Quantum free energy of two quartic oscillators with a biquadratic coupling at T = 1/2

With ħ and Boltzmann's constant 1, H = (p_x² + p_y²)/2 + V on the whole plane, and V = (1/2)x² + (9/2)y² + (1/4)x⁴ + (1/4)y⁴ + (1/4)x²y². Bound F = −T ln Z, where Z = tr e^(−H/T).

Bounds are rounded outwards (lower ones down, upper ones up), and the gaps between them come from the printed numbers, unless stated otherwise.

Take a Gaussian state centred at 0 with covariances [9/25, 0; 0, 4/25] in position and [6/7, 0; 0, 11/7] in momentum. By Wick, ⟨x⁴⟩ ≈ 0.3888, ⟨x²y²⟩ ≈ 0.0576, ⟨y⁴⟩ ≈ 0.0768, ⟨x²⟩ ≈ 0.3600 and ⟨y²⟩ ≈ 0.1600, so ⟨H⟩ ≈ 1.2143 + 0.0972 + 0.0144 + 0.0192 + 0.1800 + 0.7200 ≈ 2.2451. The covariances' product has eigenvalues (n + ½)² = 44/175, 54/175, and those Bose occupations give the entropy S = Σ[(n + 1)ln(n + 1) − n ln n] ≈ 0.2282. Any state has ⟨H⟩ − TS ≥ F (Gibbs–Bogoliubov), so F ≤ 2.1310.

Oscillator states |n,m⟩ of frequencies 3/2 and 3 have ⟨H⟩ = (1/6)n² + (1/18)nm + (1/24)m² + (23/18)n + (221/72)m + 311/144, whose lowest values are 2.160, 3.604, 5.271, 5.382, 6.771, 7.493. By Peierls's inequality their Boltzmann factors sum to at most Z, so all those with n, m ≤ 17 together give F ≤ 2.1309.

From below, V = (3/4)x² + (37/8)y² − 5/64 + P with P = (1/4)(x² − 1/2)² + (1/4)(y² − 1/4)² + (1/4)(xy)² ≥ 0. Dropping P lowers every level, and leaves a harmonic well with floor −5/64 and ω² = 3/2, 37/4. The floor plus Σ T ln(2 sinh(ω/2T)), about −0.0781 + 0.5672 + 1.5195, gives F ≥ 2.0086.

Golden–Thompson, tr e^(A+B) ≤ tr e^A e^B, puts F above its classical value: Z ≤ (T/2π) ∫e^(−V/T). The first factor is 0.07958, and interval arithmetic puts the integral at most 0.8676, so F ≥ 1.3365.

Jensen's inequality for paths about their centroid (Feynman–Hibbs) smears V with variance 1/(12T) = 1/6 into (1/4)x⁴ + (1/4)x²y² + (1/4)y⁴ + (19/24)x² + (115/24)y² + 127/144. The same formula then bounds Z from below, with an integral of at least 0.12429, so F ≤ 2.3081.

Another split, picked for its gap in a larger basis, is V = 2x² + 5y² − 5/2 + P with P = (1/4)(x² − 3)² + (1/4)(y² − 1)² + (1/4)(xy)². Now keep P, and let Π project on the harmonic well's states of few quanta. The levels of ΠHΠ bound F from above. Replacing P by the smaller PΠ(ΠPΠ)⁻¹ΠP (Bazley–Fox) bounds it from below, and changes only finitely many harmonic levels, so the rest sum exactly. Gaps are relative to the estimated mean energy above V's minimum, Δ ≈ 2.24.
quanta | states | F ≥ | F ≤ | gap/Δ | time
1 | 3 | 2.091 | 2.176 | 3.8% | <0.01 s
2 | 6 | 2.1237 | 2.1298 | 0.27% | <0.01 s
4 | 15 | 2.12536 | 2.12567 | 0.014% | <0.01 s
6 | 28 | 2.125407 | 2.125431 | 0.0011% | <0.01 s
8 | 45 | 2.1254104 | 2.1254126 | 9.8×10⁻⁵% | <0.01 s
12 | 91 | 2.1254107 | 2.1254108 | 4.5×10⁻⁶% | 0.02 s
With 15 states the first levels lie in [2.1552, 2.1554], [3.583, 3.587], [5.2612, 5.2622], [5.27, 5.29], [6.734, 6.739], [7.13, 7.22]. With the first split, 45 states would leave an unrounded gap of 0.0023% of Δ.

These are the bounds on F over a range of temperatures, with each simple method's parameters chosen anew.
T | harmonic: F ≥ | classical: F ≥ | 91 states | Gaussian: F ≤ | Peierls: F ≤ | Hibbs: F ≤
1 | 1.664 | 1.378 | [1.854, 1.855] | 1.872 | 1.868 | 1.887
1/2 | 2.008 | 1.336 | [2.125, 2.126] | 2.131 | 2.131 | 2.309
1/4 | 2.055 | 0.997 | [2.154, 2.155] | 2.160 | 2.159 | 2.951
1/8 | 2.058 | 0.666 | [2.155, 2.156] | 2.160 | 2.160 | 4.860